Weighted clusters for the spin-1/2 Heisenberg model on a six-coordinated hexagonal net, J = (1, 1)

Spins 1/2 sit on an infinite six-coordinated hexagonal net. Its 3D cell has six sites (A1 to A6), and A2(0,0,−1) is A2 shifted by (0,0,−1) cells. Each cell's 18 bonds form two symmetry classes:
class 1, J₁ = 1: A1–A3, A1–A6, A2–A4, A2–A5, A3–A6, A4–A5 (making triangles)
class 2, J₂ = 1: A1–A2, A1–A2(0,0,−1), A1–A2(−1,−1,0), A1–A2(−1,−1,−1), A3–A4(0,−2,0), A3–A4(−1,−2,0), A3–A4(0,−2,−1), A3–A4(−1,−2,−1), A5–A6(−1,0,0), A5–A6(−1,1,0), A5–A6(−1,0,1), A5–A6(−1,1,1) (making sheets)
H = Σ J Sᵢ·Sⱼ counts each bond once, with ħ = 1. Bound the ground-state energy per site, e.

Bounds are rounded outwards (lower ones down, upper ones up), and a tiny safety margin can shift even round values. Gaps and percentages come from the printed numbers.

Let c₁, c₂ be the means of ⟨S·S⟩ over each class. Then e = c₁ + 2c₂. Adding angular momenta shows 2c₁ + 4c₂ ≥ −2 on a six-arm star (A1, A2, A3, A6, A2(0,0,−1), A2(−1,−1,0), A2(−1,−1,−1)). Multiplying by 0.5 gives e ≥ −1.0000.

Any state bounds e from above. These repeat a unit along the given cell vectors, perhaps with commuting or disjoint gates on top, so that interval arithmetic can evaluate them on the infinite lattice.
optimized unit | repeated by | e ≤
six unentangled spins | (1,0,0) (0,1,0) (0,0,1) | −0.625 + 10⁻⁶
six spins with 18 commuting gates exp(−iθSᶻSᶻ), one a bond, in local axes | (1,0,0) (0,1,0) (0,0,1) | −0.7610
one 16-site and one 8-site cluster | (2,1,−1) (1,0,1) (0,1,1) | −0.7000
one 16-site and one 8-site cluster joined by six 4-site gates | (2,1,−1) (1,0,1) (0,1,1) | −0.7423

For Anderson's cluster bound, spread one cell's total couplings, 6 for c₁ and 12 for c₂, over the matching terms in a cluster, to make an operator W. Averaged over its symmetry copies, ⟨W⟩ = 6e in the ground state, so e ≥ λ/6 for its lowest eigenvalue λ. The weights can be tuned, and other terms added with weights that cancel over equivalent places, since neither changes that average. These are six of 50 clusters tried with tuned weights, each the best trade-off of bound and simplicity in its size range, except V, picked as a weaker contrast:
I, A1 with five of its six neighbours: A1, A6, A2, A2(0,0,−1), A2(−1,−1,0), A2(−1,−1,−1)
II, A1 with its six neighbours: A1, A3, A6, A2, A2(0,0,−1), A2(−1,−1,0), A2(−1,−1,−1)
III, a class-1 triangle with eight of its twelve neighbours: A1, A3, A6, A2, A2(0,0,−1), A5(1,0,0), A5(1,0,−1), A2(−1,−1,0), A5(1,−1,0), A2(−1,−1,−1), A5(1,−1,−1)
IV, A1 with its six neighbours and six further sites: A1, A3, A6, A2, A2(0,0,−1), A2(−1,−1,0), A2(−1,−1,−1), A1(0,0,1), A1(0,0,−1), A1(1,1,0), A1(−1,−1,0), A3(1,1,0), A6(−1,−1,0)
V, A1 with its six neighbours and six further sites: A1, A3, A6, A2, A2(0,0,−1), A2(−1,−1,0), A2(−1,−1,−1), A1(1,1,0), A1(−1,−1,0), A4, A4(0,0,−1), A5(−1,−1,0), A5(−1,−1,−1)
VI, a class-1 triangle with its twelve neighbours: A1, A3, A6, A2, A2(0,0,−1), A5(1,0,0), A2(−1,−1,0), A4(0,−2,0), A5(1,−1,0), A5(1,0,−1), A2(−1,−1,−1), A4(−1,−2,0), A4(0,−2,−1), A5(1,−1,−1), A4(−1,−2,−1)

The table has certified lower bounds on e, with the number of free weights in brackets. The gap is from a row's best bound to the best trial state's energy, relative to that energy's magnitude, 0.7610.
cluster | sites | bonds by class | equal weights | tuned weights | added pair terms | added four-site terms | gap | seconds
I | 6 | 1+4 | −1.0931 | −1.0931 (1) | −1.0931 (2) | −1.0931 (5) | 44% | 0.1
II | 7 | 3+4 | −1.0001 | −0.8921 (1) | none free | none free | 17% | <0.1
III | 11 | 3+8 | −0.8873 | −0.8799 (2) | −0.8794 (5) | −0.8786 (29) | 15% | 0.4
IV | 13 | 5+12 | −1.1100 | −0.8905 (4) | −0.8843 (9) | not run | 16% | 1
V | 13 | 7+8 | −1.1080 | −0.8920 (3) | −0.8918 (8) | not run | 17% | 2
VI | 15 | 3+12 | −0.8770 | none free | none free | not run | 15% | 4
The 11 sites of III beat the 13 of V by 0.0132.

Number the sites of III from 1 to 11. Each row's terms share its weight evenly.
for | terms | equal weight | mean in a ground state of that W | tuned weight
c₁ | 1–2, 2–3 | 4 | −0.239 | 3.7
c₁ | 1–3 | 2 | −0.066 | 2.3
c₂ | 1–4, 1–5, 3–6, 3–7 | 6 | −0.353 | 6
c₂ | 1–8, 1–10, 3–9, 3–11 | 6 | −0.353 | 6
Equal weights let c₁ be −0.239 on 1–2 but −0.066 on the equivalent 1–3. Tuning gives these two terms the weights 1.9 and 2.3, and both means become −0.172 in a mixture of the tuned W's lowest states. For total Sᶻ = 1/2, 3/2, 5/2, 7/2, 9/2, W's lowest levels are −5.2815, −5.2815, −5.2815, −5.2155, −2.1090, and no other sector goes below the least of them. With these rounded weights, interval Cholesky factorization proves W ≥ −5.2815, so e ≥ −0.8803. The table's −0.8799 comes from a separate certificate, with the weights tuned to seven decimals.

That optimum still tells apart operators that the lattice makes equivalent. Added terms equalize the set below, the best of up to four tried, using one of the three further free weights.
added terms | mean beforehand | weight
S·S on 1–6, 1–7, 3–4, 3–5 | 0.144 | 0.16
S·S on 2–8, 2–9, 2–10, 2–11 | 0.111 | −0.16
The four earlier weights are now 3.48, 2.52, 6, 6. With this rounding, W ≥ −5.2764, so e ≥ −0.8794, a gain of 0.0009.

The best lower bound is the table's entry for VI with equal weights, whose certificate isn't printed. So −0.8770 ≤ e ≤ −0.7610, which is 0.1360 to 0.2520 below the unentangled state's −0.625.
uncertified mean | optimum of cluster VI | best trial state | difference × coefficient in e
c₁ | −0.1703 | −0.1474 | 0.0229
c₂ | −0.3533 | −0.3068 | 0.0930
The last column adds up to 0.1159, which differs from cluster VI's gap of 0.1160 owing to rounding.

Retuning cluster III, without added terms, at other values of J₂ gives these bounds, beside its uncertified means:
J₂ | e ≥ | c₁ | c₂
0.25 | −0.3817 | −0.24 | −0.29
0.5 | −0.5372 | −0.21 | −0.33
0.75 | −0.7052 | −0.19 | −0.34
1.25 | −1.0584 | −0.16 | −0.36
1.5 | −1.2393 | −0.15 | −0.36
2 | −1.6054 | −0.13 | −0.37
Used as a trial state at another J₂, the original ground state has energy e + (2c₂)(J₂ − 1), which can't be below that row's bound. Since e ≤ −0.7610, J₂ = 2 gives c₂ ≥ (−1.6054 + 0.7610)/2 ≥ −0.423 and J₂ = 0.25 gives c₂ ≤ (−0.3817 + 0.7610)/(−1.5) ≤ −0.252.